Closed-walk bounds for the Γ-matrix Kitaev model on a modulated square lattice, K = (3, 1, 2)

Spins 3/2, each with five anticommuting Hermitian matrices Γ that square to 1, sit on an infinite square lattice with a periodic pattern of couplings. Its 2D cell has three sites (A1, A2, B), and A2(0,1) is A2 shifted by (0,1) cells. Each cell's six bonds form three symmetry classes:
class 1, K₁ = 3: A1–B, A2–B (making three-site paths)
class 2, K₂ = 1: A1–A2(0,1), A1–A2(−1,1) (making chains)
class 3, K₃ = 2: A1–B(−1,0), A2–B(−1,0) (making three-site paths)
A site uses a different Γ for each of its bonds in H = Σ K ΓᵢΓⱼ. Bound the ground-state energy per site, e, without assuming a flux sector.

Bounds are rounded outwards (lower ones down, upper ones up), and any percentage after “over” down. Gaps come from the printed bounds.

Kitaev's mapping turns H into free Majorana fermions with conserved bond signs uᵢⱼ = −uⱼᵢ = ±1. For the best signs, e = −⟨|ε|⟩/2, averaged over the eigenvalues ε of Mᵢⱼ = iKuᵢⱼ. Row sums show |ε| ≤ 10. The moments μₙ = ⟨εⁿ⟩ count closed walks, and odd loops cancel against their reverses. Let w₁, w₂, w₃, w₄, w₅ be the mean product of iu around these loops, from −1 (π flux) to 1:
w₁: A1–B–A2–B(−1,0), one square a cell
w₂: A1–B–A1(1,0)–A2(0,1), two squares a cell
w₃: A1–B–A2(1,0)–B(1,0)–A1(1,0)–A2(0,1), two hexagons a cell
w₄: A1–B–A1(1,0)–A2(1,1)–B(0,1)–A2(0,1), two hexagons a cell
w₅: A1–A2(0,1)–A1(1,0)–B–A2–B(−1,0), two hexagons a cell
With ΣK² = 15 at A1 and 26 at B,
  μ₂ = 56/3
  μ₄ = 620 + 96w₁ + 32w₂
  μ₆ = 70460/3 + 8064w₁ + 2688w₂ + 432w₃ + 288w₄ + 192w₅
  μ₈ = 2872796/3 + 503808w₁ + 179328w₂ + 47808w₃ + 32640w₄ + 25088w₅ + (113872/3)v
where −1 ≤ v ≤ 1 averages the 27 further loops a cell that 8 steps can trace.

Cauchy–Schwarz gives e ≥ −√μ₂/2 ≥ −2.1603. An even polynomial that touches t = |ε| from above at 5/2 and 11/2 uses more:
  940775 + 242124t² − 5552t⁴ + 64t⁶ − 901120t = (2t − 5)²(2t − 11)²(311 + 64t + 4t²) ≥ 0.
Averaging gives 901120⟨|ε|⟩ ≤ 10563989/3 − 16896w₁ − 5632w₂ + 27648w₃ + 18432w₄ + 12288w₅, which is at most 10806677/3, at w₁ = −1, w₂ = −1, w₃ = 1, w₄ = 1 and w₅ = 1. So e ≥ −10806677/5406720 > −1.9988.

For a trial sector, take u = 1 along each bond as listed, but −1 on A1–A2(0,1), A1–B(−1,0), A1(0,1)–B(0,1) and A1(0,1)–A2(0,2), repeated by (2,0) and (1,−1). Then w₁ = −1, w₂ = −1, w₃ = 1, w₄ = 1 and w₅ = 1, and this sector has μ₄ = 492 and μ₆ = 40940/3. Hölder's inequality gives e ≤ −√(μ₂³/μ₄)/2 ≤ −1.8179, and polynomials under |ε| of degree 8 and 60 give −1.8877 and −1.9654. An uncertified band sum is −1.9656.

Any even polynomial above |ε| on [0, 10] bounds e from below once every loop is given its worst flux. A linear program picks one of each degree, and Sturm's theorem checks it. The last two columns describe the uncertified optimum, and like the gap they use the loop relations.
degree | loop types | e ≥ | with loop relations | relative gap to −1.9654 | touches at t | w₁, w₂, w₃, w₄
2 | 0 | −2.1603 | −2.1603 | 9.9% | 4.3 | –
4 | 2 | −2.1182 | −2.1182 | 7.8% | 4.1, 10.0 | −1, −1
6 | 5 | −1.9949 | −1.9949 | 1.5% | 2.2, 5.5 | −0.82, −0.82, 1, 1
8 | 21 | −1.9949 | −1.9831 | 0.90% | 1.8, 5.3, 10.0 | −0.96, −0.97, 0.99, 0.99
10 | 84 | −1.9949 | −1.9727 | 0.37% | 1.5, 5.1, 6.1 | −0.99, −0.99, 1, 1
Loops of types 1 and 2 merge into one of type 3, whose sign is their product. That relation requires −w₁ + w₂ + w₃ ≤ 1. Without the relations, the optimum at degree 8 has w₁ = −1, w₂ = −0.29 and w₃ = 1, which makes the left side 1.71.

The best lower bound is the table's entry for degree 10 with loop relations, from a separate polynomial that isn't printed. So −1.9727 ≤ e ≤ −1.9654. At degree 10 with the loop relations, w₁ ≥ −0.84 would force e ≥ −1.9651, so over 92% of those squares have π flux; and w₂ ≥ −0.81 would force e ≥ −1.9650, so over 90% of those squares have π flux; and w₃ ≤ 0.82 would force e ≥ −1.9652, so over 91% of those hexagons have zero flux. Only w₁, w₂ and w₃ were tested in this way.